Barta's bound for the XXZ model on a ring of 3 linked tetrahedra

For 12 spins 1/2, H = Σ (−SᵢˣSⱼˣ − SᵢʸSⱼʸ + SᵢᶻSⱼᶻ) over 21 bonds: the path 1–2–…–12, 1–3, 1–4, 1–12, 2–4, 5–7, 5–8, 6–8, 9–11, 9–12, 10–12. Bound the lowest energy E with total Sᶻ = 0, and the step from E to the lowest energy with Sᶻ = 1.

Bounds are rounded outwards (lower ones down, upper ones up) unless marked “about”. Errors and the step's range come from the printed bounds.

Every exchange element is −1/2, though the graph has odd loops, so E ≥ min Hψ/ψ for any ψ > 0 on the 924 configurations with 6 spins down. If a counts antiparallel bonds, ψ = 1 has Hψ/ψ = 5.25 − a. As a is at most 15 and averages 21×2×6×6/(12×11) = 126/11, −9.75 ≤ E ≤ −6.204.

Take ψ = tᵃ with t = 1.23. Exchanging an antiparallel bond's spins adds −½t^(the change in a) to the diagonal energy. The worst configuration at each a:
a | configurations | down spins of the worst | Hψ/ψ
15 | 28 | {1,2,5,6,9,10} | −2.25 − ½(3 + 6t⁻¹ + 6t⁻²) ≥ −8.172
14 | 78 | {1,4,6,7,10,11} | −1.75 − ½(4t + 8t⁻¹ + 2t⁻²) ≥ −8.124
13 | 180 | {2,3,5,8,9,10} | −1.25 − ½(t² + 6t + 1 + 4t⁻¹ + t⁻²) ≥ −8.153
12 | 254 | {2,4,5,8,9,10} | −0.75 − ½(2t² + 8t + 2) ≥ −8.183
11 | 192 | {1,2,3,6,8,9} | −0.25 − ½(2t² + 6t + 3) ≥ −6.953
10 | 60 | {2,3,4,5,8,9} | 0.25 − ½(2t² + 8t) ≥ −6.183
9 | 24 | {1,2,3,5,6,8} | 0.75 − ½(2t⁴ + 1 + 4t⁻¹ + 2t⁻²) ≥ −4.326
8 | 42 | {1,2,3,6,7,8} | 1.25 − ½(2t⁴ + 4t + 2) ≥ −4.499
7 | 36 | {1,2,3,4,6,8} | 1.75 − ½(t⁶ + 2t² + 1 + 2t⁻¹ + t⁻²) ≥ −3.138
6 | 18 | {1,2,3,4,6,7} | 2.25 − ½(t⁶ + t² + 2t + 2t⁻¹) ≥ −2.281
5 | 12 | {1…6} | 2.75 − ½(t⁶ + t² + 2t + 1) ≥ −1.468
So E ≥ −8.183. Raising t worsens the row a = 12, and lowering it a = 15. Numerically, those values of a hold 11% and 18% of the true state's weight.

For comparison, H is half the sum of the stars of 3 and 4 bonds around every site, with the minima −(3 + 2)/4 and −(4 + 2)/4, so E ≥ ½(−6×1.25 − 6×1.5) = −8.25.

The eigenvector certifies −7.74924 ≤ E ≤ −7.74923. Barta's and Rayleigh's bounds, each optimized, with parameters counted after symmetry and errors relative to that upper end:
  tᵃ (1 parameter): −8.177 (5.5%) and −7.435 (4.1%)
  a factor per bond (4 parameters): −7.960 (2.7%) and −7.726 (0.30%)
  + pairs at distance 2 (6 parameters): −7.957 (2.7%) and −7.7393 (0.13%)
  + all pairs (7 parameters): −7.932 (2.4%) and −7.7396 (0.12%)
Rayleigh's best t is about 1.498, and at its unrounded value Barta's bound is about −10.0.

With 5 spins down, such functions give [−7.22, −7.1416]. So by them alone the step lies between −7.22 + 7.7396 = 0.5196 and −7.1416 + 7.932 = 0.7904. That sector's eigenvector certifies [−7.14462, −7.14461], and the two eigenvectors narrow the difference to [0.60461, 0.60463].